Classical Heisenberg spins on the quartz net, with J₁, J₂, J₃, J₄ and J₄′

The infinite quartz net has sites (1,0,0), (0,1,1), (1,1,2), repeated with periods (2,0,0), (0,2,0) and (0,0,3), with metric R² = 2x² + 2xy + 2y² + z². Each site has a classical unit vector S in three dimensions, and H = Σ J Sᵢ·Sⱼ, counting each pair once, with couplings labelled by symmetry class.

class | R² | example | pairs per site
1 | 3 | (1,0,0) to (0,1,1) | 2
2 | 6 | (1,0,0) to (1,1,2) | 2
3 | 7 | (−1,0,0) to (0,1,1) | 2
4 | 8 | (1,0,0) to (1,2,0), ends share 1 class-1 neighbour | 2
4′ | 8 | (−1,0,0) to (1,0,0), ends share no class-1 neighbours | 1

Bound the ground-state energy per site, E₀, for (J₁, J₂, J₃, J₄, J₄′) = (8, 3, 2, 2, 2), (−10, −6, 1, −2, 1), (8, 2, −1, −1, −2) and (−3, 2, 1, 1, −1).

Decimal bounds are rounded outwards (lower ones down, upper ones up). Gaps come from the printed bounds.

The Luttinger–Tisza method relaxes |S| = 1 on every site to ⟨|S|²⟩ = 1 on average. The energy is then a quadratic form in Fourier modes, so E₀ ≥ min λ(k), where λ is the lowest eigenvalue of Λ = ½ Σ J e^(ik·r), summed over the separations r from one sublattice to another. Here k·r = ux + vy + wz, and the sublattices are those of (1,0,0), (0,1,1) and (1,1,2). The nonzero upper entries are
Λ₁₁ = J₄(cos(2u−2v) + cos 2v) + J₄′ cos 2u
Λ₁₂ = (1/2)J₁(e^(i(u−v+w)) + e^(i(−u+v+w))) + (1/2)J₂(e^(i(u−v−2w)) + e^(i(−u+v−2w))) + (1/2)J₃(e^(i(u+v+w)) + e^(i(−u−v+w)))
Λ₁₃ = (1/2)J₁(e^(i(v−w)) + e^(i(−v−w))) + (1/2)J₂(e^(i(v+2w)) + e^(i(−v+2w))) + (1/2)J₃(e^(i(2u−v−w)) + e^(i(−2u+v−w)))
Λ₂₂ = J₄(cos 2u + cos(2u−2v)) + J₄′ cos 2v
Λ₂₃ = (1/2)J₁(e^(i(u+w)) + e^(i(−u+w))) + (1/2)J₂(e^(i(u−2w)) + e^(i(−u−2w))) + (1/2)J₃(e^(i(u−2v+w)) + e^(i(−u+2v+w)))
Λ₃₃ = J₄(cos 2u + cos 2v) + J₄′ cos(2u−2v)

Symmetric points of the zone, with some exact eigenvalues, are:
k₁ = (0°, 0°, 0°): 2J₄ + J₄′ − J₁ − J₂ − J₃ (×2), 2J₁ + 2J₂ + 2J₃ + 2J₄ + J₄′
k₂ = (0°, 0°, 60°): 2J₂ + 2J₄ + J₄′ − 2J₁ − 2J₃, J₁ − J₂ + J₃ + 2J₄ + J₄′ (×2)
k₃ = (90°, 0°, 0°): J₃ − J₁ − J₂ − J₄′, J₁ + J₂ − J₃ − J₄′, J₄′ − 2J₄
k₄ = (−60°, 60°, 0°): (J₁ + J₂ − 2J₃ − 2J₄ − J₄′)/2 (×2), (4J₃ − 2J₁ − 2J₂ − 2J₄ − J₄′)/2
k₅ = (90°, 0°, 60°): J₁ − J₂ − J₃ − J₄′, J₄′ − 2J₄, J₂ + J₃ − J₁ − J₄′
k₆ = (−60°, 60°, 60°): (2J₁ − 2J₂ − 4J₃ − 2J₄ − J₄′)/2, (J₂ + 2J₃ − J₁ − 2J₄ − J₄′)/2 (×2)

For (8, 3, 2, 2, 2), in terms of each class's mean C = ⟨Sᵢ·Sⱼ⟩, the energy per site is E = 16C₁ + 6C₂ + 4C₃ + 4C₄ + 2C₄′ ≥ −32. A squared sum of the spins a, b, c, … of a cluster is never negative, and averaging it over the cluster's symmetry images constrains these means. Brackets give the classes of its pairs. Elaborate squares can do better than simple ones, but are listed only where they match the best bound from λ.
On the right triangle a (1,0,0), b (0,1,1), c (1,1,2) [ab, bc in class 1; ac in 2], L₁ = ⟨|a + b + c|²⟩ = 3 + 4C₁ + 2C₂ ≥ 0.
On the 5-site cluster a (1,1,−1), b (1,0,0), c (−1,2,0), d (1,2,0), e (0,1,1) [ab, ad, be, ce in 1; ae in 2; ac, de in 3; bc, bd in 4; cd in 4′], L₂ = ⟨|a + b + c + d + e|²⟩ = 5 + 8C₁ + 2C₂ + 4C₃ + 4C₄ + 2C₄′ ≥ 0. So E + 11 = 2L₁ + L₂ ≥ 0.
In floating point, λ = −7, −8, −11, −10, −5, −7/2 at the symmetric points. The least found is −11, at k₃.
Coplanar spins at azimuth k·r + φ on the site at r (one φ for each sublattice), with k = (60°, −60°, 0°), φ = (0°, 0°, 180°), all at polar angle 90° (as whenever none is given), have C = (−1/2, −1/2, 1, −1/2, −1/2) and E = −10. Noncoplanar spins with periods (0,0,3), (4,0,0), (0,4,0), pointing along [0,−1,1] at (1,0,0); [−1,0,−1] at (0,1,1); [0,1,−1] at (3,0,0); [0,−1,−1] at (1,2,0); [−1,0,1] at (2,1,1); [1,0,1] at (0,3,1); [1,1,0] at (1,1,2); [0,1,1] at (3,2,0); [1,0,−1] at (2,3,1); [1,−1,0] at (3,1,2); [−1,1,0] at (1,3,2); [−1,−1,0] at (3,3,2), have C = (−1/2, −1/2, 1/2, 0, −1) and E = −11. So E₀ = −11. Relative to the size of the upper bound, the gaps were 191% (bonds) and 0 (squares). The lower bound used only ⟨|S|²⟩ = 1, so it holds for every mode. The uniform mode has eigenvalue 32, so at magnetization M, E ≥ −11 + 43M², and a field h ≥ 86, which adds −hM, saturates the spins.

For (−10, −6, 1, −2, 1), E = −20C₁ − 12C₂ + 2C₃ − 4C₄ + C₄′ ≥ −39.
On (1,0,0), (1,2,0), (0,1,1) [ac in 1; bc in 3; ab in 4], ⟨|b + c − 2a|²⟩ = 6 − 4C₁ + 2C₃ − 4C₄, so L₃ = 3 − 2C₁ + C₃ − 2C₄ ≥ 0.
On (1,0,0), (−1,2,0), (0,1,1) [ac, bc in 1; ab in 4], ⟨|a + b − 2c|²⟩ = 6 − 8C₁ + 2C₄, so L₄ = 3 − 4C₁ + C₄ ≥ 0.
On (1,0,0), (1,2,0), (1,1,2) [ac, bc in 2; ab in 4], ⟨|2c − a − b|²⟩ = 6 − 8C₂ + 2C₄, so L₅ = 3 − 4C₂ + C₄ ≥ 0.
On (−1,0,0), (1,0,0), (0,1,1) [bc in 1; ac in 3; ab in 4′], ⟨|2c − a − b|²⟩ = 6 − 4C₁ − 4C₃ + 2C₄′, so L₆ = 3 − 2C₁ − 2C₃ + C₄′ ≥ 0. So E + 33 = 4L₃ + (5/2)L₄ + (3/2)L₅ + L₆ + 6(1 − C₂) ≥ 0.
Here λ = −33, −6, −18, −15/2, −6, −9/2 at the symmetric points. The least found is −33, at k₁.
Collinear spins with k = (0°, 0°, 0°), φ = (0°, 0°, 0°) have C = (1, 1, 1, 1, 1) and E = −33. So E₀ = −33. The gaps were 18% (bonds) and 0 (squares).

For (8, 2, −1, −1, −2), E = 16C₁ + 4C₂ − 2C₃ − 2C₄ − 2C₄′ ≥ −26.
On the sites of L₁, ⟨|a + 2b + c|²⟩ = 6 + 8C₁ + 2C₂, so L₇ = 3 + 4C₁ + C₂ ≥ 0.
On the tetrahedron a (1,0,0), b (1,2,0), c (0,1,1), d (2,1,1) [ac, bd in 1; ad, bc in 3; ab, cd in 4], ⟨|a − b + c − d|²⟩ = 4 + 4C₁ − 4C₃ − 4C₄, so L₈ = 1 + C₁ − C₃ − C₄ ≥ 0. So E + 29/2 = (1/2)L₁ + 3L₇ + 2L₈ + 2(1 − C₄′) ≥ 0.
Here λ = −13, −14, −9, −10, −5, −2 at the symmetric points. The least found is −113/8, at k = (0°, 0°, 31°). A grid of N steps along each reciprocal period misses at most B(2π/N)²/8, where B sums bounds on Λ's second derivatives in those phases. With B = 169/9, the grids N = 8, 64, 8192 (refined only where needed, in interval arithmetic) have the least λ = −14.1244, −14.1246, −113/8, and so prove E₀ ≥ −15.6, −14.148, −14.1251, in 0.4 s.
Coplanar spins with k = (0°, 0°, 31°), φ = (0°, 120°, −120°) have C = (−0.8746197, 0.5299193, −0.8746197, 1, 1) and E ≤ −14.1249. So −14.1251 ≤ E₀ ≤ −14.1249. The gaps were 84% (bonds), 2.7% (squares) and 0.0014% (Luttinger–Tisza, all from the grid and rounding).

For (−3, 2, 1, 1, −1), E = −6C₁ + 4C₂ + 2C₃ + 2C₄ − C₄′ ≥ −15.
On the sites of L₄, L₉ = ⟨|a + b − c|²⟩ = 3 − 4C₁ + 2C₄ ≥ 0.
On the sites of L₅, L₁₀ = ⟨|a + b + c|²⟩ = 3 + 4C₂ + 2C₄ ≥ 0.
On the sites of L₁, L₁₁ = ⟨|a − b + c|²⟩ = 3 − 4C₁ + 2C₂ ≥ 0.
On the tetrahedron a (−1,0,0), b (1,0,0), c (0,−1,1), d (0,1,1) [ac, bd in 1; ad, bc in 3; ab, cd in 4′], ⟨|a − b − c + d|²⟩ = 4 − 4C₁ + 4C₃ − 4C₄′, so L₁₂ = 1 − C₁ + C₃ − C₄′ ≥ 0. So E + 15/2 = (5/12)L₉ + (7/12)L₁₀ + (5/6)L₁₁ + L₁₂ + (1 + C₃) ≥ 0.
Here λ = 1, −3, −3, −2, −5, −15/2 at the symmetric points. The least found is −15/2, at k₆.
Coplanar spins with k = (60°, −60°, 60°), φ = (0°, 120°, 60°) have C = (1/2, −1/2, −1, −1/2, −1/2) and E = −15/2. So E₀ = −15/2. The gaps were 100% (bonds) and 0 (squares).